The anatomy of a DQG certificate for trans-azomethane (CH₃NNCH₃), (10e, 10o)

The model geometry is C2h, with these bond lengths in Å: C1–N1, C2–N2 1.43; N1–N2 1.24; C1–H1, C1–H3, C2–H5, C2–H6 1.09; C1–H2, C2–H4 1.09. Angles: N2–N1–C1 115°, H2–C1–N1 113°, H1–C1–N1 108°. Dihedrals: H1–C1–N1–N2 122°, C2–N2–N1–C1 180°, N2–N1–C1–H2 0°. H is the Coulomb Hamiltonian of 10 electrons in the 10 natural orbitals of a ¹Ag CASSCF/cc-pVDZ solution, with 11 inner orbitals (5 ag, 1 bg, 1 au, 4 bu) kept full. This finite model is defined by its integrals in double precision, and its lower bounds say nothing about the continuum.

Orbitals (C2h labels; main atomic weights):
1 (bu): σ(C–N, C–H); C 2p 32%, H2/H4 1s 24%, N 2p 19%
2 (ag): σ(C1–H2, C2–H4); C 2p 40%, H2/H4 1s 39%
3 (bu): σ(C–N, C–H); C 2p 42%, N 2p 33%
4 (ag): σ(C–N); N 2p 45%, C 2p 41%
5 (au): π(N1–N2); N 2p 97%
6 (bg): π*(N1–N2); N 2p 97%
7 (bu): σ*(C–N); C 2p 34%, C 2s 24%, N 2p 19%
8 (ag): σ*(C–N); N 2p 32%, C 2p 24%, C 2s 22%
9 (bu): σ*(C1–H2, C2–H4); H2/H4 1s 45%, C 2p 41%
10 (ag): σ*(C1–H2, C2–H4); C 2p 41%, H2/H4 1s 40%

The determinant Φ with occupations |2222200000⟩ lies at −188.0807 hartree. E is H's lowest singlet eigenvalue, in millihartree (mEh) from there, and −E will be called the correlation energy. Which spin and symmetry blocks of the D, Q and G conditions carry the lower bound, and which squares hold its slack?

Energy bounds are rounded outwards (lower ones down, upper ones up). The gaps and percentages that follow come from the printed numbers, except the channels' shares in Φ and Ψ, which are rounded to add up to 100%.

⟨H⟩ is linear in the one- and two-electron density matrices (the moments), so its minimum under conditions that every state obeys is a lower bound, here certified in interval arithmetic. The minimizing moments are called the optimum. With annihilators a, occupations n = a†a and their total N, ⟨B†B⟩ ≥ 0 for any linear combination B of monomials aa (D), a†a† (Q) or a†a (G). For aaa (T1) or a†aa (T2), the three-electron terms cancel in ⟨B†B + BB†⟩ ≥ 0. T2′ is ⟨B†B + CC†⟩ ≥ 0, where C is of type a†aa and B adds single annihilators to it. The moments are spin-invariant, and obey the sum rules ⟨X(N − 10)⟩ = ⟨XS_z⟩ = 0 for X = 1 or a†a. So the 10 electrons form 15 singlet and 30 triplet pairs, as do the 10 holes. The singlet operators are P(p,q) = (a_p↑a_q↓ + a_q↑a_p↓)/√2, P(p,p) = a_p↑a_p↓ and C(p,q) = (a†_p↑a_q↑ + a†_p↓a_q↓)/√2, and the triplets are represented by R(p,q) = a_p↑a_q↑ and M(p,q) = a†_p↑a_q↓. Each condition thus splits into a singlet and a triplet channel, which are matrices with a row for each operator.

Full CI (5,048 ¹Ag functions) gives a state Ψ with the leading weights |2222200000⟩ 0.916, |2222020000⟩ 0.043, |2211201100⟩ 0.0030, |2212110100⟩ 0.0024, |2112200011⟩ 0.0021, |1221201100⟩ 0.0019 and occupations 1.983, 1.982, 1.979, 1.977, 1.905, 0.095, 0.022, 0.021, 0.018, 0.017. Ψ proves E ≤ −121.684 and is numerically exact, so a lower bound's gap to that is its own slack. DQG gives E ≥ −131.09 in 0.8 s, a gap of 9.406 mEh, or 7.7% of the correlation energy.

The multipliers found write H − L = Σ w B†B, with L the bound and w ≥ 0 in mEh, up to the sum rules and the spin average. So in Φ the squares add up to −L = 131.09 mEh. These are the largest, with the leading terms of each normalized B (all such details are uncertified).
block | terms of B that annihilate Φ | its other terms | w | ⟨B†B⟩ in Φ | product
G singlet Bu | 0.41 C(3,8) − 0.40 C(5,6) − 0.36 C(4,7) + … | −0.14 C(6,5) + 0.05 C(8,3) − 0.04 C(7,4) + 0.03 C(8,1) + … | 1211 | 0.023 | 27.9
G singlet Bu | 0.43 C(3,10) − 0.43 C(2,9) + 0.40 C(1,8) + … | 0.05 C(10,3) − 0.05 C(7,4) − 0.04 C(9,2) + 0.04 C(7,2) + 0.04 C(8,1) + … | 993 | 0.013 | 12.9
G singlet Ag | 0.47 C(2,10) − 0.42 C(3,9) − 0.35 C(1,7) + … | 0.11 C(4,4) − 0.11 C(2,2) − 0.05 C(9,3) + 0.05 C(10,2) − 0.04 C(7,1) + … | 1057 | 0.011 | 11.6
G triplet Bu | 0.46 M(4,7) − 0.41 M(3,8) − 0.40 M(1,8) + … | −0.07 M(6,5) − 0.07 M(7,4) + 0.04 M(8,1) − 0.03 M(9,4) + 0.03 M(8,3) + … | 738 | 0.014 | 10.3
That is 48% of the sum.

In Ψ they add up to the gap, and the bound would be exact if every B annihilated Ψ. These are the largest there.
block | terms of B that annihilate Φ | its other terms | w | ⟨B†B⟩ in Ψ | product
G singlet Bg | 0.58 C(3,5) + 0.46 C(6,8) + 0.45 C(1,5) + … | none above 0.01 | 161 | 0.0060 | 0.966
G singlet Au | 0.64 C(4,5) − 0.63 C(6,7) − 0.27 C(5,4) + … | none above 0.01 | 97.0 | 0.0070 | 0.679
G singlet Bu | 0.85 C(5,6) − 0.23 C(1,4) + 0.17 C(3,8) + … | 0.16 C(6,5) − 0.05 C(8,3) + … | 287 | 0.0023 | 0.660
G singlet Bu | 0.34 C(7,8) + 0.33 C(8,7) + 0.33 C(9,10) + … | −0.03 C(6,5) − 0.02 C(7,2) + 0.02 C(7,4) − 0.02 C(10,3) + 0.02 C(9,2) + … | 2070 | 0.00029 | 0.600
That is 31% of the sum.

Each channel's share of those two sums, over all its squares before rounding, and the bound without it:
channel | rows | in Φ | in Ψ | E ≥ without it | factor on the gap
D singlet | 55 | 5% | 4% | −134.54 | ×1.37
D triplet | 45 | < 1% | 7% | −131.42 | ×1.04
Q singlet | 55 | 8% | 5% | −134.50 | ×1.36
Q triplet | 45 | < 1% | 4% | −131.32 | ×1.02
G singlet | 100 | 64% | 60% | −1373 | ×133
G triplet | 100 | 23% | 20% | −147.7 | ×2.77

Without the G singlet, the optimum violates G, for example on orbitals 5 [π(N1–N2)], 6 [π*(N1–N2)] and 9, 10 [σ*(C1–H2, C2–H4)]. Take B₁ = a†₆↑a₁₀↑ and B₂ = a†₅↑a₉↑.
rounded mean of | Ψ | optimum
B₁†B₁ = (1−n₆↑)n₁₀↑ = n₁₀↑ − n₆↑n₁₀↑ | 0.008 | 0.186
B₂†B₂ = (1−n₅↑)n₉↑ = n₉↑ − n₅↑n₉↑ | 0.001 | 0.104
B₁†B₂ = a†₁₀↑a₆↑a†₅↑a₉↑ = −a†₅↑a†₁₀↑a₉↑a₆↑ | 0.000 | −0.328
In the last column the cross term's size exceeds the Cauchy–Schwarz limit √(0.186×0.104) = 0.139. For B = B₁ + B₂, ⟨B†B⟩ = 0.186 + 0.104 − 2×0.328 = −0.366, against 0.009 in Ψ.

Without the G triplet, the optimum violates G, for example on orbitals 5 [π(N1–N2)] and 6 [π*(N1–N2)]. Take B₁ = a†₅↑a₅↓ and B₂ = a†₆↑a₆↓.
rounded mean of | Ψ | optimum
B₁†B₁ = (1−n₅↑)n₅↓ = n₅↓ − n₅↑n₅↓ | 0.003 | −0.001
B₂†B₂ = (1−n₆↑)n₆↓ = n₆↓ − n₆↑n₆↓ | 0.003 | −0.003
B₁†B₂ = a†₅↓a₅↑a†₆↑a₆↓ = a†₅↓a†₆↑a₆↓a₅↑ | −0.002 | −0.007
The last column's −0.003 for B₂ is already impossible, and the cross term makes it worse. For B = B₁ + B₂, ⟨B†B⟩ = −0.001 − 0.003 − 2×0.007 = −0.018, against 0.002 in Ψ.

Without the D singlet, the optimum violates D, for example on orbitals 5 [π(N1–N2)], 6 [π*(N1–N2)] and 10 [σ*(C1–H2, C2–H4)]. Take B₁ = a₅↓a₅↑, B₂ = a₆↓a₆↑ and B₃ = a₁₀↓a₁₀↑.
rounded mean of | Ψ | optimum
B₁†B₁ = n₅↑n₅↓ | 0.950 | 0.947
B₂†B₂ = n₆↑n₆↓ | 0.045 | 0.046
B₃†B₃ = n₁₀↑n₁₀↓ | 0.003 | 0.003
B₁†B₂ = a†₅↑a†₅↓a₆↓a₆↑ | −0.206 | −0.209
B₁†B₃ = a†₅↑a†₅↓a₁₀↓a₁₀↑ | −0.001 | −0.001
B₂†B₃ = a†₆↑a†₆↓a₁₀↓a₁₀↑ | 0.000 | −0.017
For B = B₁ + 3B₂ + 3B₃, the last column gives ⟨B†B⟩ = 0.947 + 9×0.046 + 9×0.003 − 6×0.209 − 6×0.001 − 18×0.017 = −0.178, against 0.140 in Ψ.

Without the Q singlet, the optimum violates Q, for example on orbitals 4 [σ(C–N)], 5 [π(N1–N2)] and 6 [π*(N1–N2)]. Take B₁ = a†₆↑a†₆↓, B₂ = a†₅↑a†₅↓ and B₃ = a†₄↑a†₄↓.
rounded mean of | Ψ | optimum
B₁†B₁ = (1−n₆↑)(1−n₆↓) = 1 − n₆↑ − n₆↓ + n₆↑n₆↓ | 0.949 | 0.946
B₂†B₂ = (1−n₅↑)(1−n₅↓) = 1 − n₅↑ − n₅↓ + n₅↑n₅↓ | 0.045 | 0.046
B₃†B₃ = (1−n₄↑)(1−n₄↓) = 1 − n₄↑ − n₄↓ + n₄↑n₄↓ | 0.005 | 0.005
B₁†B₂ = a₆↓a₆↑a†₅↑a†₅↓ = a†₅↑a†₅↓a₆↓a₆↑ | −0.206 | −0.210
B₁†B₃ = a₆↓a₆↑a†₄↑a†₄↓ = a†₄↑a†₄↓a₆↓a₆↑ | −0.008 | −0.032
B₂†B₃ = a₅↓a₅↑a†₄↑a†₄↓ = a†₄↑a†₄↓a₅↓a₅↑ | 0.002 | −0.011
For B = B₁ + 3B₂ + 3B₃, the last column gives ⟨B†B⟩ = 0.946 + 9×0.046 + 9×0.005 − 6×0.210 − 6×0.032 − 18×0.011 = −0.245, against 0.151 in Ψ.

Without the D triplet, the optimum violates D, for example on orbitals 7, 8 [σ*(C–N)] and 9, 10 [σ*(C1–H2, C2–H4)]. Take B₁ = a₁₀↑a₈↑ and B₂ = a₉↑a₇↑.
rounded mean of | Ψ | optimum
B₁†B₁ = n₈↑n₁₀↑ | 0.00013 | 0.00273
B₂†B₂ = n₇↑n₉↑ | 0.00017 | 0.00165
B₁†B₂ = a†₈↑a†₁₀↑a₉↑a₇↑ | 0.00005 | −0.00220
In the last column the cross term's size exceeds the Cauchy–Schwarz limit √(0.00273×0.00165) = 0.00212. For B = 2B₁ + 3B₂, ⟨B†B⟩ = 4×0.00273 + 9×0.00165 − 12×0.00220 = −0.00063, against 0.00265 in Ψ.

Dropping a single symmetry block of G gives these lower bounds, and factors on the gap.
symmetry | rows | singlet | triplet
Ag | 34 | −329 (×22.0) | −138.89 (×1.83)
Bg | 16 | −133.04 (×1.21) | −131.09 (×1.00)
Au | 16 | −133.00 (×1.20) | −131.09 (×1.00)
Bu | 34 | −1313 (×127) | −144.3 (×2.40)

Adding three-index channels to DQG, one at a time:
added | rows | E ≥ | gap closed | seconds
T1 doublet | 330 | −124.57 | 69% | 1.5
T1 quartet | 120 | −129.68 | 15% | 0.8
T2′ doublet | 1010 | −121.928 | 97% | 11
T2′ quartet | 450 | −124.35 | 72% | 1.9
all four | 1910 | −121.928 | 97% | 14